A sum of squares for two coupled anharmonic coordinates

A particle in two dimensions has H = −∇² + V with V = 9x⁴ + x²y²/4 + 4y² (ħ²/2m = 1). E₀ is its lowest energy. Enclose E₀ between a sum of squares and a Gaussian.

Bounds are rounded outwards (lower ones down, upper ones up). Gaps and percentages come from the rounded numbers as printed.

For any real vector field W, H = ΣAᵢ†Aᵢ + U with Aᵢ = ∂ᵢ + Wᵢ and U = V + div W − |W|². So E₀ ≥ min U.

W = (2x, 2y) has div W = 4 and |W|² = 4x² + 4y², so
  U = 9x⁴ + x²y²/4 − 4x² + 4
    = 9(x² − 2/9)² + x²y²/4 + 32/9
and E₀ ≥ 32/9 > 3.555.

Upper bound. Let ψ² be Gaussian with variances (α, β) and mean 0, so that its kinetic energy is 1/(4α) + 1/(4β). Here ⟨V⟩ = 27α² + αβ/4 + 4β. With α = 1/6 and β = 1/4, E₀ ≤ (3/2 + 1) + (3/4 + 1/96 + 1) = 409/96 < 4.261.

So 3.555 ≤ E₀ ≤ 4.261, a gap of 17% of the zero-point energy. Numerically (uncertified) E₀ ≈ 4.2165. On the same scale the lower bound misses it by 16%, and the upper by 1.1%.